A correlation in the Ising antiferromagnet on a two-dimensional net with coordination 2 and 5

The infinite net has sites A, B and C in each cell (x,y). The bonds are A–A(0,1), A–B, A–C(−1,−1), A–C(−1,1), B–C, C–C(0,1) and their translates, where a bare letter means cell 0. Each site has a spin + or −, and δᵢⱼ is 1 for equal spins and 0 otherwise. The Boltzmann weight has a factor (2/3)^δᵢⱼ for each bond. Up to a shift of the energy's zero, that is H = −ΣJσᵢσⱼ with βJ = −0.203. Bound ⟨δᵢⱼ⟩ on sites A and A(0,1), averaged over the lattice's symmetries, in any periodic Gibbs state.

Bounds are rounded outwards (lower ones down, upper ones up), and the gaps between them come from the printed numbers.

Averaging over lattice symmetries and reversing all spins keeps a state Gibbs. In a Gibbs state any finite set of free sites has Boltzmann probabilities given its boundary (the Dobrushin–Lanford–Ruelle equations), but the boundary's distribution is unknown. So any quantity's average lies between its least and greatest conditional mean, and terms that average to zero by symmetry may be added to it first. The tables give these conditional means, with one boundary state for each distinct row of means, and in each ⟨X⟩ is the wanted average.

Let site 0 = A be free, with the boundary 1 = A(0,1), 2 = A(0,−1), 3 = B, 4 = C(−1,−1), 5 = C(−1,1). Take X = (δ₀₁ + δ₀₂)/2.
boundary | odds +:− | X
+++++ | 32:243 | 32/275
++++− | 8:27 | 8/35
+++−− | 2:3 | 2/5
++−−− | 3:2 | 3/5
+−+++ | 8:27 | 1/2
X is least at +++++, so ⟨X⟩ ≥ 32/275. X is greatest at ++−−−, so ⟨X⟩ ≤ 3/5.

Let sites 0 = A and 1 = A(0,1) be free, with the boundary 2 = A(0,−1), 3 = B, 4 = C(−1,−1), 5 = C(−1,1), 6 = A(0,2), 7 = B(0,1), 8 = C(−1,0), 9 = C(−1,2). Take X = δ₀₁, Y = (δ₀₂ + δ₁₆)/2 and V = δ₅₈. By symmetry ⟨X⟩ = ⟨Y⟩ and ⟨X⟩ = ⟨V⟩.
boundary | odds ++:+−:−+:−− | X | Y | V | X + (2/7)(X − Y) + (1/14)(X − V) | X − (3/11)(X − Y) + (1/21)(X − V)
++++++++ | 256:1944:1944:6561 | 0.637 | 0.206 | 1 | 0.734 | 0.502
+++++++− | 64:216:486:729 | 61/115 | 83/299 | 1 | 0.569 | 0.439
++++++−+ | 64:216:486:729 | 61/115 | 83/299 | 0 | 0.641 | 0.487
++++++−− | 32:48:243:162 | 2/5 | 71/194 | 0 | 0.438 | 0.410
+++++−+− | 32:48:243:162 | 2/5 | 71/194 | 1 | 0.367 | 0.362
+++++−−− | 96:64:729:216 | 24/85 | 197/442 | 0 | 0.256 | 0.340
++++−+++ | 64:216:486:729 | 61/115 | 245/598 | 1 | 0.531 | 0.475
++++−++− | 32:48:243:162 | 2/5 | 29/97 | 1 | 0.386 | 0.344
++++−+−+ | 32:48:243:162 | 2/5 | 29/97 | 0 | 0.457 | 0.391
++++−+−− | 96:64:729:216 | 24/85 | 44/221 | 0 | 0.326 | 0.273
++++−−+− | 96:64:729:216 | 24/85 | 44/221 | 1 | 0.255 | 0.225
++++−−−− | 864:256:6561:864 | 0.202 | 0.131 | 0 | 0.237 | 0.192
+++−+++− | 16:54:54:81 | 97/205 | 14/41 | 0 | 0.545 | 0.460
+++−++−+ | 16:54:54:81 | 97/205 | 14/41 | 1 | 0.473 | 0.412
+++−++−− | 8:12:27:18 | 2/5 | 11/26 | 1 | 0.351 | 0.378
+++−+−+− | 8:12:27:18 | 2/5 | 11/26 | 0 | 0.422 | 0.425
+++−+−−− | 24:16:81:24 | 48/145 | 1/2 | 1 | 477/2030 | 0.345
+++−−+++ | 16:54:54:81 | 97/205 | 1/2 | 0 | 0.499 | 4331/8610
+++−−++− | 8:12:27:18 | 2/5 | 5/13 | 0 | 0.433 | 0.415
+++−−+−+ | 8:12:27:18 | 2/5 | 5/13 | 1 | 0.362 | 0.367
+++−−+−− | 24:16:81:24 | 48/145 | 8/29 | 1 | 0.299 | 0.284
+++−−−+− | 24:16:81:24 | 48/145 | 8/29 | 0 | 0.370 | 0.332
++−++−−− | 24:16:81:24 | 48/145 | 1/2 | 0 | 0.306 | 0.393
++−+−+++ | 16:54:54:81 | 97/205 | 1/2 | 1 | 0.428 | 0.455
++−−++−− | 2:3:3:2 | 2/5 | 1/2 | 1 | 0.329 | 0.399
++−−+−+− | 2:3:3:2 | 2/5 | 1/2 | 0 | 0.400 | 0.446
++−−+−−− | 18:12:27:8 | 2/5 | 15/26 | 1 | 0.307 | 0.420
++−−−+++ | 8:27:12:18 | 2/5 | 8/13 | 0 | 0.367 | 0.478
+−−++−−− | 18:12:27:8 | 2/5 | 15/26 | 0 | 0.378 | 0.467
+−−+−+++ | 8:27:12:18 | 2/5 | 8/13 | 1 | 0.296 | 0.430
+−−−+−−− | 81:54:54:16 | 97/205 | 27/41 | 1 | 0.383 | 0.499
+−−−−+++ | 24:81:16:24 | 48/145 | 21/29 | 0 | 0.242 | 0.454
X + (2/7)(X − Y) + (1/14)(X − V) is least at +++−+−−−, so ⟨X⟩ ≥ 477/2030. X − (3/11)(X − Y) + (1/21)(X − V) is greatest at +++−−+++, so ⟨X⟩ ≤ 4331/8610.

Using every such identity gives a linear program for the boundary states' probabilities. Each row below adds one set of free sites, which replaces any that it contains. Gaps are relative to |⟨δᵢⱼ⟩ − 1/2|, the distance from random states, which is 0.120 at the Monte Carlo estimate ⟨δᵢⱼ⟩ ≈ 0.380.
region added | unknowns | ⟨δᵢⱼ⟩ ≥ | ⟨δᵢⱼ⟩ ≤ | gap | time
each single site | 12 | 0.149 | 0.600 | 376% | 0.01 s
A, B | 10 | 0.154 | 0.521 | 306% | <0.01 s
A, A(0,1) | 82 | 0.309 | 0.442 | 111% | 0.02 s
C(−1,−1), A | 154 | 0.311 | 0.440 | 108% | 0.04 s
A, B, A(0,1) | 200 | 0.325 | 0.431 | 88% | 0.06 s
C(−1,0), A, A(0,1) | 256 | 0.325 | 0.431 | 88% | 0.1 s
C(−1,0), A, C(−1,1), A(0,1) | 172 | 0.325 | 0.431 | 88% | 0.05 s
B(−1,0), C(−1,0), A, C(−1,1), A(0,1) | 128 | 0.334 | 0.427 | 78% | 0.06 s
B(−1,0), C(−1,0), A, B(−1,1), C(−1,1), A(0,1) | 72 | 0.334 | 0.427 | 78% | 0.04 s
B(−1,0), C(−1,0), A, B, B(−1,1), C(−1,1), A(0,1) | 128 | 0.336 | 0.427 | 76% | 0.2 s

In row 10, the range is [0.281, 0.468] from one region and its own symmetries alone, the same with identities between single sites and [0.336, 0.427] with those between pairs. The largest shifts, in total variation, that each neighbour alone can cause in a site's distribution sum to as much as 5×1/5 = 1.00, so Dobrushin's criterion does not apply. With the weight (2/3)^(δᵢⱼ) changed to w^(δᵢⱼ), row 10 gives [0.018, 0.365] at w = 1/3, [0.143, 0.394] at w = 1/2, [0.428, 0.454] at w = 4/5 and [0.461, 0.471] at w = 7/8.